Two-mode Dicke model of 50 + 5 qubits

Qubits with Pauli matrices X, Y, Z form groups of N = 50 and 5, and Σₛ sums over group s. They couple to two untruncated modes through q = a + a†, q′ = b + b† and yₛ = ΣₛXᵢ/√Nₛ. In units of a's quantum,
H = a†a + 2.25b†b + 0.25Σ₁Zᵢ + 0.5Σ₂Zᵢ + 0.4qy₁ + 0.3qy₂ − 0.25q′y₁ + 0.3q′y₂.
Enclose the ground energy E over all spin sectors, and ⟨q²⟩.

Bounds are rounded outwards (lower ones down, upper ones up), and product states' energies are rounded up. Gaps come from the printed numbers.

With |A|² = A†A, a†a = |a − a†|²/4 + q²/4 − 1/2, so the commuting coordinates x = (q, q′, y₁, y₂) have the potential xᵀKx/4, with K = [1, 0, 0.8, 0.6; 0, 2.25, −0.5, 0.6; 0.8, −0.5, 0, 0; 0.6, 0.6, 0, 0]. The qubits' splittings are Δ = 0.5, 1. If each group were an oscillator (Holstein–Primakoff), the squared frequencies would be the eigenvalues of diag(1, 2.25, 0.5, 1)(K + diag(0, 0, 0.5, 1)), so z⁴ − 7.3125z³ + 11.119375z² − 2.41625z − 0.6093 = 0 and z ≈ −0.145, 0.470, 1.68, 5.31. A negative root means that ⟨X⟩ = 0 is unstable at large N, so there is no estimate. A product state with ⟨X⟩ = 0.813, 0.793, and each mode in its best Gaussian state, gives E ≤ −17.1827. Ritz's method on 18240 permutation-symmetric states about it gives E ≤ −17.2480, a gain of C ≈ 0.0653.

From below, subtract |A|²/4 for one operator A on each mode and each qubit, as if the ground state were a Gaussian in x.
For a: A = (a − a†) + 0.942q − 0.001q′ + 0.798y₁ + 0.413y₂. Its commutator leaves (0.942 − 1)/2 = −0.029.
For b: A = 1.5(b − b†) − 0.001q + 1.494q′ − 0.308y₁ + 0.315y₂. Its commutator leaves (2.241 − 2.25)/2 = −0.0045.
For a qubit of group 1: A = −icY + 0.927(X − y₁/√50) + (0.261q − 0.067q′ + 0.309y₁ − 0.112y₂)/√50. Its own X has the weight 0.927 + (0.309 − 0.927)/50 = 0.91464, so c = 0.5/0.91464 ≈ 0.546663 makes the commutator supply 0.25Z. In the sum over the group, Σ(X − y/√N)² = N − y² and its cross terms cancel, so the group costs 50(c² + 0.927²)/4 ≤ 14.4772.
For a qubit of group 2: A = −icY + 1.288(X − y₂/√5) + (0.204q + 0.103q′ − 0.169y₁ + 1.172y₂)/√5. Its own X has the weight 1.288 + (1.172 − 1.288)/5 = 1.2648, so c = 1/1.2648 ≈ 0.79064, and the cost is 5(c² + 1.288²)/4 ≤ 2.8551.
Let W's rows be the linear forms in x that end each A. What is left of K is
K + diag(0, 0, 0.927², 1.288²) − WᵀW = [0.002898, −0.001089, 0.001803, 0.001413; −0.001089, 0.002865, −0.00094, 0.001583; 0.001803, −0.00094, 0.003619, 0.000122; 0.001413, 0.001583, 0.000122, 0.003022].
That is positive semidefinite, with the nonzero pivots 0.0029, 0.0025, 0.0025, 4.0e-4, so E ≥ −0.029 − 0.0045 − 14.4772 − 2.8551 = −17.3658.

With more digits, and with parts of W left out:
restriction | lower bound | gap/C | time
no x in the modes' A (adiabatic) | −18.808 | 24 | 20 ms
W diagonal | −18.852 | 25 | 20 ms
no q or q′ in the qubits' A | −17.382 | 2.1 | 20 ms
no y in the modes' A | −17.807 | 8.6 | 20 ms
no restriction | −17.3428 | 1.5 | 20 ms

Re-optimized squares give H + 0.05q² ≥ −16.1246 and H − 0.01q² ≥ −17.6874. Subtracting E ≤ −17.248 and dividing shows 22.468 ≤ ⟨q²⟩ ≤ 43.94 in the ground state, where a's vacuum has 1.

With one thing changed, and C taken afresh in each row:
change | product state's ⟨X⟩ | its energy | oscillator estimate | E | gap/C
mode–qubit couplings × 0.25 | 0, 0 | −15.0000000 | −15.0129766 | [−15.0129662, −15.0129634] | 2.2e-4
× 0.5 | 0, 0 | −15.000000 | −15.057298 | [−15.057046, −15.056979] | 0.0012
× 0.75 | 0, 0 | −15.0000 | −15.1871 | [−15.1773, −15.1734] | 0.022
× 1.5 | 0.966, 0.962 | −30.711 | unstable | [−30.792, −30.728] | 3.8
× 2 | 0.989, 0.988 | −52.2188 | unstable | [−52.2667, −52.2253] | 6.4
each N × 4 | 0.813, 0.793 | −68.731 | unstable | [−68.890, −68.794] | 1.5
each N × 20 | 0.813, 0.793 | −343.655 | unstable | [−343.814, −343.718] | 1.5